Glauber dynamics of a lattice gas on the breathing kagome lattice

Every site of the breathing kagome lattice (each site has 2 up-triangle bonds and 2 down-triangle bonds) has a particle (●) or none (○). A configuration's weight has a factor 3 per up-triangle bond with both ends occupied, 3/2 per down-triangle bond with both ends occupied and 3/2 per particle. At rate 1 each site is redrawn given the rest. Bound the generator's least nonzero decay rate Δ, for all large periodic systems whose sides are multiples of 6 cells.

All bounds and ranges are rounded outwards (lower limits down, upper ones up). The percentage width comes from the printed bounds.

Dobrushin's bound. A one-site difference between two coupled copies heals at rate 1. It spreads to a neighbour no faster than its influence, the total variation by which it changes that neighbour's law. So Δ ≥ 1 − Σ influence. Throughout, outside neighbours are treated as independent, even if shared or adjacent, which only adds cases. A site's law, as one neighbour (the partner) changes, with one row for each value of its odds:
other neighbours | odds ●:○ without the partner | P(●) if the partner is ●, ○ | influence (decimals rounded up)
up-triangle bond:
up-triangle ●, down-triangle ●● | 81:8 | 243/251, 81/89 | 0.0581
up-triangle ●, down-triangle ●○ | 27:4 | 81/85, 27/31 | 216/2635
up-triangle ●, down-triangle ○○ | 9:2 | 27/29, 9/11 | 36/319
up-triangle ○, down-triangle ●● | 27:8 | 81/89, 27/35 | 432/3115
up-triangle ○, down-triangle ●○ | 9:4 | 27/31, 9/13 | 72/403
up-triangle ○, down-triangle ○○ | 3:2 | 9/11, 3/5 | 12/55
down-triangle bond:
up-triangle ●●, down-triangle ● | 81:4 | 243/251, 81/85 | 324/21335
up-triangle ●●, down-triangle ○ | 27:2 | 81/85, 27/29 | 54/2465
up-triangle ●○, down-triangle ● | 27:4 | 81/89, 27/31 | 108/2759
up-triangle ●○, down-triangle ○ | 9:2 | 27/31, 9/11 | 18/341
up-triangle ○○, down-triangle ● | 9:4 | 27/35, 9/13 | 36/455
up-triangle ○○, down-triangle ○ | 3:2 | 9/13, 3/5 | 6/65
Here 1 − (2·12/55 + 2·6/65) gives Δ ≥ 271/715.

Pairs. Minus the generator is a sum H of projectors hₓ = 1 − (conditional average over site x), which commute unless adjacent, so H² ≥ H + Σ{h,h′} over bonds. Also {h,h′} ≥ −c(h + h′), with c the two sites' maximal correlation given the rest. The largest distinct values:
bond | their odds without each other | joint weights | c²
up-triangle | 3:2, 3:2 | [[27,6], [6,4]] | 72²/(33·10·33·10) = 144/3025
down-triangle | 3:2, 3:2 | [[27,12], [12,8]] | 72²/(39·20·39·20) = 36/4225
So the largest c on each bond equals the largest influence, and this gains nothing on Dobrushin.

The coefficient of h may depend on the other sites, which h leaves alone. An exact check shows {h,h′} + ah + a′h′ ≥ 0 with these a, listed by the site's odds without its partner, for partner ●, ○:
down-triangle bond: 81:4 → 0.03, −0.02; 27:2 → 0.03, −0.02; 27:4 → 0.06, −0.03; 9:2 → 0.08, −0.05; 9:4 → 0.18, −0.1; 3:2 → 0.34, −0.16
up-triangle bond: 81:8 → 0.1, −0.05; 27:4 → 0.13, −0.06; 27:8 → 0.21, −0.05; 9:2 → 0.15, −0.02; 9:4 → 0.27, 0.02; 3:2 → 0.39, 0.3
Over its bonds, a site's a add up, for example, to 2·0.03 + 2·0.1 = 0.26 amid up-triangle ●●, down-triangle ●●; −0.02 + 0.03 + 2·0.13 = 0.27 amid up-triangle ●●, down-triangle ●○; −2·0.02 + 2·0.15 = 0.26 amid up-triangle ●●, down-triangle ○○; 2·0.06 − 0.05 + 0.21 = 0.28 amid up-triangle ●○, down-triangle ●●; −0.03 + 0.08 − 0.06 + 0.27 = 0.26 amid up-triangle ●○, down-triangle ●○; −2·0.05 − 0.02 + 0.39 = 0.27 amid up-triangle ●○, down-triangle ○○; 2·0.18 − 2·0.05 = 0.26 amid up-triangle ○○, down-triangle ●●. The largest possible sum is 0.28, so Δ ≥ 0.72.

Clusters. A semidefinite program shares the products in H² among the bonds and the connected sets of k sites, so that each set's Σb{h,h′} + Σah is ≥ 0 for every boundary. Then Δ ≥ 1 − Σa, summed over the sets that contain a site.
k | shapes | boundary cases | Δ ≥ (each a constant) | Δ ≥ (each a depends on the neighbours) | unknowns in the latter | seconds
2 | 2 | 42 | 0.379 | 0.755 | 24 | 0.02
3 | 3 | 206 | 0.577 | 0.804 | 87 | 0.3
4 | 4 | 786 | 0.646 | 0.8235 | 168 | 6
Without the positive products of non-neighbours, k = 4 gives 0.806.

Upper bound. Δ ≤ ⟨H²⟩/⟨H⟩ for any test function. Take Σεₓuₓ, with u = 1, 0 on ●, ○ and ε of one sign. With dₓ = hₓuₓ, the ratio is 1 + 2Σ_bonds Re(ε*ε′)⟨dd′⟩/Σ_sites |ε|²⟨d²⟩. Each average lies between its extremes over all boundary conditions of a surrounding patch:
patch | ⟨d²⟩ | ⟨dd′⟩ up-triangle | ⟨dd′⟩ down-triangle | Δ ≤
7 sites (0.02 s) | 0.0358 to 0.0466 | −0.00411 to −0.00241 | −0.00101 to −0.00062 | 0.870
10 sites (0.02 s) | 0.0359 to 0.042 | −0.00343 to −0.00243 | −0.00092 to −0.000625 | 0.855
14 sites (0.04 s) | 0.036 to 0.0371 | −0.00289 to −0.00244 | −0.000758 to −0.000628 | 0.835
20 sites (0.7 s) | 0.036 to 0.0365 | −0.00251 to −0.00245 | −0.000654 to −0.000631 | 0.8312
Per cell, the last is 1 + (−6·0.00245 − 6·0.000631)/(3·0.0365). So 0.8235 ≤ Δ ≤ 0.8312, a width of 0.93% of the upper bound.